Four bosons on a ring with a barrier

Four bosons (ħ = m = 1) move in the continuum on a ring of circumference 8, with −4 ≤ x ≤ 4, in the potential v(x) = 2χ[−0.5, 0.5], where χ is 1 on its interval and 0 elsewhere. They have the Gaussian repulsion w(r) = exp(−4r²) along the chord r = (8/π)|sin(πΔx/8)|. E is the lowest level without flux. What does a flux Φ of half a quantum do?

Bounds, including those on one-particle levels, are rounded outwards (lower ones down, upper ones up). Gaps come from the printed numbers.

The lowest one-particle levels are:
Φ | orbital | free wavenumber | energy to first order in v | certified at least
0 | 1 | 0 | 0 + 0.250 | 0.071
0 | 2, 3 | ±(1/4)π | 0.308 + 0.250 ± 0.225 | 0.327, 0.629
0 | 4, 5 | ±(1/2)π | 1.234 + 0.250 ± 0.159 | 1.305, 1.693
½ | 1, 2 | ±(1/8)π | 0.077 + 0.250 ± 0.244 | 0.081, 0.283
Dropping w gives E ≥ 4 × 0.071 = 0.284.

A preliminary trial state gives E ≤ 0.98. Bazley's inequality w ≥ P[P(w + c)⁻¹P]⁻¹P − c holds for any projection P and shift c > 0. If P keeps the orbital products with energy under the cutoff 0.98 + 6c, all others stay at or above 0.98, and a finite matrix gives the bound. Projected singly, the pairs in the orbitals (1,1,1,1), even or odd under exchange, would trade means for harmonic means:
pair | number | ⟨w⟩ | 1/⟨1/(w + 0.1)⟩ − 0.1
(1,1) even | 6 | 0.159 | 0.034
First order is about 0.284 + 6 × 0.159 ≈ 1.238. The cutoff 1.58 keeps ten states and gives 0.558. The best trial state's main configurations in the first eight orbitals have these uncertified weights.
orbitals | energy | in that matrix's lowest state | in the best trial state
(1,1,1,1) | 4 × 0.071 = 0.284 | 0.9522 | 0.7742
(1,1,1,3) | 3 × 0.071 + 0.629 = 0.842 | 0.0199 | 0.1169
(1,1,2,2) | 2 × 0.071 + 2 × 0.327 = 0.796 | 0.0247 | 0.0815
(1,1,3,3) | 2 × 0.071 + 2 × 0.629 = 1.400 | 0.0031 | 0.0051
(1,1,4,4) | 2 × 0.071 + 2 × 1.305 = 2.752 | left out | 0.0043
(1,3,3,3) | 0.071 + 3 × 0.629 = 1.958 | left out | 0.0030
(1,2,3,4) | 0.071 + 0.327 + 0.629 + 1.305 = 2.332 | left out | 0.0029
all others | – | 0.0001 | 0.0121

Rayleigh–Ritz gives upper bounds, and gaps are relative to w's effect, 0.676.
c | cutoff | states | lower | upper | gap | time
0.1 | 1.58 | 10 | 0.55 | 1.02 | 70% | 60 ms
0.3 | 2.78 | 30 | 0.76 | 0.99 | 34% | 60 ms
0.7 | 5.18 | 92 | 0.879 | 0.971 | 14% | 70 ms
1.5 | 9.98 | 324 | 0.938 | 0.963 | 3.7% | 0.17 s
3 | 18.98 | 1082 | 0.9565 | 0.9595 | 0.44% | 0.97 s
At the fixed cutoff 9.98, c = 0.075 gives 0.803, c = 0.75 gives 0.920, c = 1.5 gives 0.938 and c = 1.65 gives only the omitted states' 9.98 − 6 × 1.65 = 0.08. Altogether 0.9565 ≤ E ≤ 0.9595.

The same method encloses the other state.
state | bound without w | main orbitals and weight | lower | upper | minus E
lowest level at Φ = ½ | 0.324 | (1,1,1,1), 73% | 1.0498 | 1.0534 | [0.0903, 0.0969]
The flux raises the ground state by between 0.0903 and 0.0969.

Other repulsions give:
w | ground state at Φ = 0 | at Φ = ½ | shift
0.1 exp(−4r²) | [0.37564, 0.37591] | [0.42514, 0.42545] | [0.04923, 0.04981]
0.25 exp(−4r²) | [0.4971, 0.4984] | [0.5561, 0.5577] | [0.0577, 0.0606]
0.5 exp(−4r²) | [0.6708, 0.6748] | [0.7433, 0.7482] | [0.0685, 0.0774]
1.5 exp(−4r²) | [1.172, 1.191] | [1.282, 1.298] | [0.091, 0.126]